Ground-space overlaps and the gap of a 5-state chain with a matrix-product ground state

On an infinite chain with the states |0⟩, |1⟩, |2⟩, |3⟩, |4⟩, Ω has amplitudes ⋯A(s₁)A(s₂)⋯, where
A(0) = [[0,1,0], [0,0,1], [−1,0,0]]
A(1) = [[0,0,1], [−1,0,0], [0,2,0]]
A(2) = [[1,0,0], [0,1,0], [0,0,2]]
A(3) = [[0,0,1], [2,0,0], [0,−1,0]]
A(4) = [[0,1,0], [0,0,1], [1,0,0]]
In H = Σhᵢ, each h projects 2 adjacent sites on the kernel of their density matrix in Ω. Bound the bulk gap Δ.

All bounds are rounded outwards (lower ones down, upper ones up). Percentages come from the printed bounds.

The entries of A(s₁)A(s₂) give the 2-site states that occur in Ω:
(1,1): −|01⟩ + 2|03⟩ − |10⟩ + |14⟩ + |22⟩ − |30⟩ + |34⟩ − |41⟩ + 2|43⟩
(1,2): |02⟩ + 2|11⟩ − |13⟩ + |20⟩ + |24⟩ + 2|31⟩ − |33⟩ + |42⟩
(1,3): |00⟩ + |04⟩ + 2|12⟩ + |21⟩ + |23⟩ + 2|32⟩ + |40⟩ + |44⟩
(2,1): −|00⟩ + |04⟩ − |12⟩ − |21⟩ + 2|23⟩ + 2|32⟩ − |40⟩ + |44⟩
(2,2): 2|01⟩ − |03⟩ − |10⟩ − |14⟩ + |22⟩ + 2|30⟩ + 2|34⟩ + 2|41⟩ − |43⟩
(2,3): 2|02⟩ − |11⟩ − |13⟩ + |20⟩ + |24⟩ + 2|31⟩ + 2|33⟩ + 2|42⟩
(3,1): −|02⟩ − 2|11⟩ + 4|13⟩ − 2|20⟩ + 2|24⟩ + |31⟩ − 2|33⟩ + |42⟩
(3,2): −|00⟩ − |04⟩ + 2|12⟩ + 4|21⟩ − 2|23⟩ − |32⟩ + |40⟩ + |44⟩
(3,3): −|01⟩ − |03⟩ + 2|10⟩ + 2|14⟩ + 4|22⟩ − |30⟩ − |34⟩ + |41⟩ + |43⟩
They span 9 of 25 dimensions. Products of length 2 span all 3×3 matrices and 3 sites have exactly 9 zero-energy states. So on any longer stretch those differ only by their end indices, and Ω is the infinite chain's only one.

Lower bounds. Let εₘ be the least nonzero level of m consecutive terms with open ends. Terms more than 1 apart commute, so their products are ≥ 0, and ‖h‖ ≤ 1. Squaring the block and adding its translates, as Knabe did, then gives Δ ≥ (mεₘ − 1)/(m − 1), which no length below makes positive. A semidefinite program also finds a γ for which H² − γH splits into positive m-term pieces and positive distant products, so Δ ≥ γ.
m | largest matrix | εₘ ≥ | unknowns in the program | γ | seconds
2 | 42 | 0.1291 | 51 | fails (≈ −0.44) | 0.09
3 | 209 | 0.1392 | 2301 | 0.0922 | 7

The transfer map E(X) = ΣA(s)XA(s)ᵀ is [[1,2,2], [5,1,2], [2,5,4]] on X₁₁,X₂₂,X₃₃ and [[1,2,1], [−4,2,0], [0,1,2]] on X₁₂,X₂₃,X₃₁ (likewise transposed). From (x + 1)²(x − 8)(x³ − 5x² + 16x − 16)² = 0 its top eigenvalue is λ = 8, with left eigenvector L = diag(1, 1, 1) and right R = diag(6, 8, 13). The next in modulus is 3.28e^(±0.32πi), so the correlation length is 1.12.

Inner products of n-site ground states are entries of Eⁿ, here block by block:
E²: [[15,14,14], [14,21,20], [35,29,30]]; [[−7,7,3], [−12,−4,−4], [−4,4,4]]
E³: [[113,114,114], [159,149,150], [240,249,248]]; [[−35,3,−1], [4,−36,−20], [−20,4,4]]
They fix δ = ‖G_XY G_YZ − G_XYZ‖, where G projects on the zero-energy states of adjacent stretches X, Y, Z. Following Fannes, Nachtergaele and Werner, cover the chain by blocks XY of m terms, s = |X| = |Z| sites apart. Each is at least εₘ(1 − G), and those projectors add up to an operator with gap at least 1 − 2δ. Averaging over the s placements gives Δ ≥ (s/m)εₘ(1 − 2δ):
2+1+2 sites: δ ≤ 0.642, no bound
2+2+2 sites: δ ≤ 0.263, Δ ≥ (2/3)·0.1392·0.474 ≥ 0.0439
Nachtergaele's martingale method instead sorts an excitation by the leftmost site Z at which it leaves the ground space. If YZ has n sites and m terms, X is infinite and δ√n < 1, then Δ ≥ εₘ(1 − δ√n)²/m:
∞+2+1 sites: δ ≤ 0.32, δ√3 ≤ 0.555, Δ ≥ 0.1291·0.445²/2 ≥ 0.0127
∞+3+1 sites: δ ≤ 0.131, δ√4 ≤ 0.262, Δ ≥ 0.1392·0.738²/3 ≥ 0.0252

One site has density matrix [[9,0,0,0,5], [0,17,0,−5,0], [0,0,22,0,0], [0,−5,0,15,0], [5,0,0,0,9]]/72. A single mode Σₓe^(ikx)(Oₓ − ⟨O⟩)Ω is orthogonal to Ω, so Δ is at most its energy f/S, where f and S are the Fourier sums over all x of ⟨O₀†HOₓ⟩ and of the connected Cₓ = ⟨O₀†Oₓ⟩. Cₓ and S come from unrounded values. The 9 best distinct bounds from the |s⟩⟨t|, with k the best multiple of π/2 or π/3 for each O:
O | ⟨O⟩ | C₀, C₁, C₂ | f | k | S | Δ ≤
|1⟩⟨0| | 0 | 1/8, −1/48, −5/432 | 0.130 − 0.0399 cos k | π/2 | 0.149 | 0.873
|1⟩⟨2| | 0 | 11/36, 1/18, 5/288 | 0.290 − 0.0244 cos k | 0 | 0.432 | 0.615
|2⟩⟨0| | 0 | 1/8, 23/864, 23/6912 | 0.1324 + 0.02541 cos k | 0 | 0.1803 | 0.876
|2⟩⟨1| | 0 | 17/72, 1/18, 5/288 | 0.241 + 0.0214 cos k | 0 | 743/2052 | 0.725
|2⟩⟨2| | 11/36 | 275/1296, 91/2592, 13/10368 | 0.2580 − 0.01043 cos k | 0 | 0.2835 | 0.874
|2⟩⟨3| | 0 | 5/24, 11/288, 1/64 | 0.2392 − 0.002816 cos k | 0 | 0.3186 | 0.742
|2⟩⟨4| | 0 | 1/8, 23/864, 3/256 | 0.1324 + 0.01487 cos k | 0 | 3271/16416 | 0.740
|3⟩⟨0| | 0 | 1/8, −5/576, −0.0109 | 0.1240 − 0.02585 cos k | π/3 | 0.1388 | 0.801
|3⟩⟨2| | 0 | 11/36, 11/288, 1/64 | 0.340 − 0.0665 cos k | 0 | 0.416 | 0.658
Optimizing a plane wave of one tensor that replaces the A's on 1, 2, 3 sites (36, 180, 900 parameters, 9 s) gives Δ ≤ 0.185, 0.157, 0.154 at k = 5π/16.

So 0.0922 ≤ Δ ≤ 0.154, a width of 40% of the upper bound. Overlapping blocks reach 29% of the upper bound, and the martingale method 16%.